Error bounds on the valence s population of Be in BeF⁺

BeF⁺ has a bond of 1.32 Å, with z pointing from Be to F. Ĥ is the Coulomb Hamiltonian of 8 electrons (4 more are frozen) in 8 orbitals: 3σ² 4σ² 1π⁴ of Hartree–Fock (RHF) in cc-pVTZ, and the 4 virtual combinations closest to the ANO-RCC-MB space. Its rounded integrals define a finite-basis problem, not the continuum one. Energies are in mEh, with totals counted from E(RHF) = −113.832 Eh. The Fock levels are 3σ −1829 (86% on F), 4σ −961 (97% on F), 1π −898 (93% on F), 5σ −316 (100% on Be), 2π −128 (93% on Be) and 6σ 160 (83% on Be). Percentages are uncertified weights of orbitals on atoms and, below, of vectors in excitations i → a of the RHF determinant (only the largest are listed).

ψ is the lowest of 492 ¹A₁ states (in C₂v), and A is the valence s population of Be, the number of electrons in that atomic orbital. Operators are projected on these states. Atomic orbitals are the valence ANO-RCC-MB functions, projected on the active orbitals and Löwdin-orthogonalized. Enclose ⟨A⟩ in ψ from the means E, a and standard deviations σ, Δ of Ĥ, A in trial states φ: configuration interaction with at most a given number of unpaired electrons, the seniority. A sharp floor under the second level may be used. Bounds are rounded outwards. Widths are taken from the printed bounds; other table entries, intermediate steps and diagnostics use unrounded values.

As an exception, ratios quoted in the text come from the printed numbers. Bounds on sin θ are rounded up, and the worst-case cos θ down.

The one-electron matrix of A has the rounded eigenvalues 0 (×7), 1. Filling the unrounded ones from either end with 4 pairs gives A₋ = 0 ≤ A ≤ A₊ = 2. Shell by shell, RHF gives 2×0.04983 (3σ) + 2×0.01730 (4σ) ≈ 0.134. The determinant's Δ² = 2×0.187² (3σ → 5σ) + 2×0.110² (4σ → 5σ) + 2×0.108² (3σ → 6σ) + 2×0.0636² (4σ → 6σ) ≈ 0.354², and its σ² = 210² is 31% 1π² → 2π², 29% 3σ 1π → 2π 6σ and 13% 4σ 1π → 2π 6σ. The second ¹A₁ level (91% 4σ → 5σ), rounded down, is β = 296. A verified Cholesky factorization of Ĥ − β plus a rank-one term proves that only ψ lies below it (this step needs the whole matrix, and is not timed below).

Write ψ = φ cos θ + χ sin θ, with χ ⊥ φ. Any admixture of levels above β adds to the spread of φ's energy, so (Temple, Eckart) tan θ ≤ σ/(β − E), which for seniority 0 is 175.4/(296 + 6.6): at worst, sin θ = 0.5015 and cos θ = 0.8651. If B ⪰ 0 has mean b in φ, Cauchy–Schwarz gives ⟨B⟩ ≥ ⟨ψ|B|φ⟩²/b ≥ (b cos θ − Δ sin θ)²/b for a positive bracket (Weinhold). Here a = 0.135 and Δ = 0.3528. For B = A the bracket is 0.135×0.8651 − 0.3528×0.5015 = −0.060, which adds nothing to A₋. For B = 2 − A the bracket is 1.865×0.8651 − 0.3528×0.5015 = 1.436, so ⟨A⟩ ≤ 2 − 1.436²/1.865 ≈ 0.90.

The same steps for each trial state, with the milliseconds taken to find it, give:
φ | dimension | ms | E | σ | a | Δ | sin θ ≤ | lower | upper
RHF | 1 | <0.1 | 0.0 | 210 | 0.134 | 0.354 | 0.579 | A₋ | 1.07
seniority 0 | 70 | 0.8 | −6.6 | 175 | 0.135 | 0.353 | 0.502 | A₋ | 0.90
seniority 2 | 230 | 3 | −8.5 | 169 | 0.137 | 0.354 | 0.487 | A₋ | 0.87
seniority 4 | 398 | 9 | −24.8 | 42.3 | 0.146 | 0.362 | 0.131 | 0.06 | 0.28
seniority 6 | 478 | 12 | −25.4 | 2.05 | 0.1454 | 0.362 | 0.00637 | 0.1408 | 0.1501

The RHF value, 0.13425, is first excluded by seniority 6, and that proves that correlation in this space raises ⟨A⟩ by 0.0065 to 0.0159. The width at seniority 6 is 83% of 0.0112, the distance from RHF's 0.1342 to the uncertified true 0.1454.

Diagonalization (uncertified) gives E₀ = −25.41 and ⟨A⟩ = 0.14542, and locates the slack. For some of the trial states, the table compares the bound on sin θ that an exact E₀ would allow with the true value, and then shows what the error χ is made of and how much it changes ⟨A⟩:
φ | E − E₀ | Eckart's √((E − E₀)/(β − E₀)) | true sin θ | χ | unsigned cosine of χ and (A − a)φ | linear term, sin 2θ ⟨χ, Aφ⟩ | ⟨A⟩ − a
seniority 0 | 19 | 0.25 | 0.13 | 72% doubles | 0.10 | 0.0091 | 0.011
seniority 2 | 17 | 0.23 | 0.11 | 82% doubles | 0.080 | 0.0064 | 0.0081
seniority 4 | 0.59 | 0.043 | 0.016 | 87% triples | 0.057 | −0.00065 | −0.00052
seniority 6 | 0.00083 | 0.0017 | 0.00043 | 92% quadruples | 0.050 | 1.5×10⁻⁵ | 1.6×10⁻⁵

At seniority 2, the bound on sin θ is 4.4 times the truth: it allows for an error only 321 above E₀, while the root-mean-square excitation is 1490. For seniority 2, (A − a)φ is 98% singles and χ mainly doubles, and taking the two as parallel overstates the linear term 12-fold.

With seniority 6's sin θ ≤ 0.00637, other observables are bounded too:
observable | range | RHF | a | Δ | lower | upper
inverse-distance sum at Be, Σ1/r over the active electrons, with r measured from the Be nucleus (in a₀⁻¹) | [3.01, 4.21] | 3.4082 | 3.4179 | 0.135 | 3.4161 | 3.4197
valence population of F, the number of electrons in its atomic orbitals | [0, 8] | 7.393 | 7.314 | 0.680 | 7.304 | 7.323

Varying Be–F, with new orbitals, seniority 6 gives:
Be–F | β − E | σ | sin θ ≤ | range | a | Δ | lower | upper
1.10 Å | 384 | 1.44 | 0.00376 | [0, 2] | 0.1151 | 0.328 | 0.1126 | 0.1176
1.32 Å | 321 | 2.05 | 0.00637 | [0, 2] | 0.1454 | 0.362 | 0.1408 | 0.1501
1.50 Å | 266 | 1.85 | 0.00695 | [0, 2] | 0.190 | 0.403 | 0.184 | 0.196
1.80 Å | 180 | 1.40 | 0.00776 | [0, 2] | 0.315 | 0.478 | 0.307 | 0.323
2.10 Å | 124 | 1.25 | 0.0101 | [0, 2] | 0.553 | 0.514 | 0.542 | 0.564

So ⟨A⟩ rises at each step from 1.10 Å to 2.10 Å.